Lower bounds from smaller clusters, for a trion on a neutral donor with hole mass 2 and electron mass 1 in a plane

Five point charges move in a continuous plane, with H = Σ pᵢ²/2mᵢ + Σᵢ<ⱼ qᵢqⱼ/rᵢⱼ and ħ = 1. Particles 1 to 5 have charges +1, +1, −1, −1, −1 and masses ∞, 2, 1, 1, 1. E is the bottom of the spectrum. No exclusion principle is imposed, as if identical particles were bosons or all had different internal states. Labels such as 13 name groups of particles. Bound E by splitting H.

Bounds are rounded outwards (lower ones down, upper ones up), with each ν in the sums over pairs rounded down. Gaps, and percentages of them, come from the printed numbers.

If H is split into pieces, E is at least the sum of their ground energies. An attraction −g/r with kinetic energy νk²/2, where the momentum k is conjugate to the separation, has the ground energy −2g²/ν. An isolated pair has ν = 1/mᵢ + 1/mⱼ:
attracting pairs | g | ν | energy alone
13, 14, 15 | 1 | 1 | −2
23, 24, 25 | 1 | 1.5 | −4/3

Drop the repulsions (12, 34, 35, 45) and divide each particle's kinetic energy equally among its attractions. Rounded down, the pairs get ν₁₃ = ν₁₄ = ν₁₅ = 0.5; ν₂₃ = ν₂₄ = ν₂₅ = 2/3, so E ≥ −2[3 × 1/0.5 + 3 × 1/(2/3)] = −21.000. Better, particle 2 gives 1/3 to 23, 1/3 to 24 and 1/3 to 25; 3 gives 0.58 to 13 and 0.42 to 23; 4 gives 0.58 to 14 and 0.42 to 24; 5 gives 0.58 to 15 and 0.42 to 25. Then ν₁₃ = ν₁₄ = ν₁₅ = 0.58; ν₂₃ = ν₂₄ = ν₂₅ = 0.5866, and E ≥ −2[3 × 1/0.58 + 3 × 1/0.5866] ≥ −20.574.

Any combination Σcₙpₙ with cⱼ − cᵢ = 1 (and c₁ = 0) is conjugate to the separation of i and j. A semidefinite program picks
k₁₃ = 0.18p₂ + p₃ + 0.055p₄ + 0.055p₅, ν₁₃ = 0.699
k₁₄ = 0.18p₂ + 0.055p₃ + p₄ + 0.055p₅, ν₁₄ = 0.699
k₁₅ = 0.18p₂ + 0.055p₃ + 0.055p₄ + p₅, ν₁₅ = 0.699
k₂₃ = −0.416p₂ + 0.584p₃ − 0.089p₄ − 0.089p₅, ν₂₃ = 0.828
k₂₄ = −0.416p₂ − 0.089p₃ + 0.584p₄ − 0.089p₅, ν₂₄ = 0.828
k₂₅ = −0.416p₂ − 0.089p₃ − 0.089p₄ + 0.584p₅, ν₂₅ = 0.828
To three decimals, Σνk² is 0.498p₂² + 0.999p₃² + 0.999p₄² + 0.999p₅² − 0.001p₃·p₄ − 0.001p₃·p₅ − 0.001p₄·p₅, and twice the kinetic energy is 0.5p₂² + p₃² + p₄² + p₅². Unrounded, the latter minus the former is positive semidefinite. So E ≥ −2[3 × 1/0.699 + 3 × 1/0.828] ≥ −15.831.

A triple can also keep part of a repulsion. Each takes a positive part of the kinetic form, which fixes its three ν (rounded here, with their shares of the isolated values; the rest of each is spent in triples that lack that pair). Its energy is at least inf (hφ)/φ for its Hamiltonian h and any φ > 0 (Barta). Here log φ is a polynomial of 255 terms in compactified distances, and Bernstein expansions verify the infimum. With optimized shares:
134 (and likewise 135, 145): potential −0.39/r₁₃ − 0.39/r₁₄ + 0.48/r₃₄, with ν₁₃ = 0.3063 (31%), ν₁₄ = 0.3063 (31%), ν₃₄ = 0.4862 (24%). Its pair 13 alone would have −0.9931, and the triple is above −1.0066.
234 (and likewise 235, 245): potential −0.375/r₂₃ − 0.375/r₂₄ + 0.52/r₃₄, with ν₂₃ = 0.3694 (25%), ν₂₄ = 0.3694 (25%), ν₃₄ = 0.0482 (2.4%). Its pair 23 alone would have −0.7614, and the triple is above −0.7699.
123 (and likewise 124, 125): potential −0.22/r₁₃ − 0.25/r₂₃ + (1/3)/r₁₂, with ν₁₃ = 0.2313 (23%), ν₂₃ = 0.2941 (20%), ν₁₂ = 0.0067 (1.3%). Its pair 23 alone would have −0.4250, and the triple is above −0.4423.
So E ≥ −3 × 1.0066 − 3 × 0.7699 − 3 × 0.4423 ≥ −6.657.

From above, 300 correlated Gaussians give E ≤ −4.226, in ball arithmetic. Relative to that energy:
pieces | E ≥ | gap | seconds
pairs, equal shares | −21.000 | 397% | –
pairs, tuned shares | −20.574 | 387% | –
pairs, mixed momenta | −15.831 | 275% | 0.02
triples | −6.657 | 58% | 86
Thus −6.657 ≤ E ≤ −4.226, from the row for triples. Triples close 79% of the gap that pairs leave.

The rest is uncertified. The triples' own trial energies add up to −6.582, so up to about 3.1% of their gap comes from bounding them, and the rest from the splitting. With the repulsions dropped, the best triples would give about −14.8. In the Gaussian state the repulsion is 1.65 (12) and 3.81 (34, 35, 45), or 47% of the pairs' gap of 11.605. Each triple's mean in that state exceeds its bound. The last column is the loss, relative to |E|, of the best splitting without that triple and its copies.
triple | mean | excess, over all copies | loss without it
134 (×3) | −0.7648 | 0.7254 | 52%
234 (×3) | −0.4102 | 1.0791 | 48%
123 (×3) | −0.2339 | 0.6252 | 40%

The relaxations' optimal ⟨1/r⟩, beside the Gaussian state's:
pairs | coupling | pairs' optimum | triples' optimum | Gaussians
12 | +1 | dropped | 1.0 | 1.65
13, 14, 15 | −1 | 5.72 | 2.9 | 2.61
23, 24, 25 | −1 | 4.83 | 2.4 | 2.03
34, 35, 45 | +1 | dropped | 0.51 | 1.27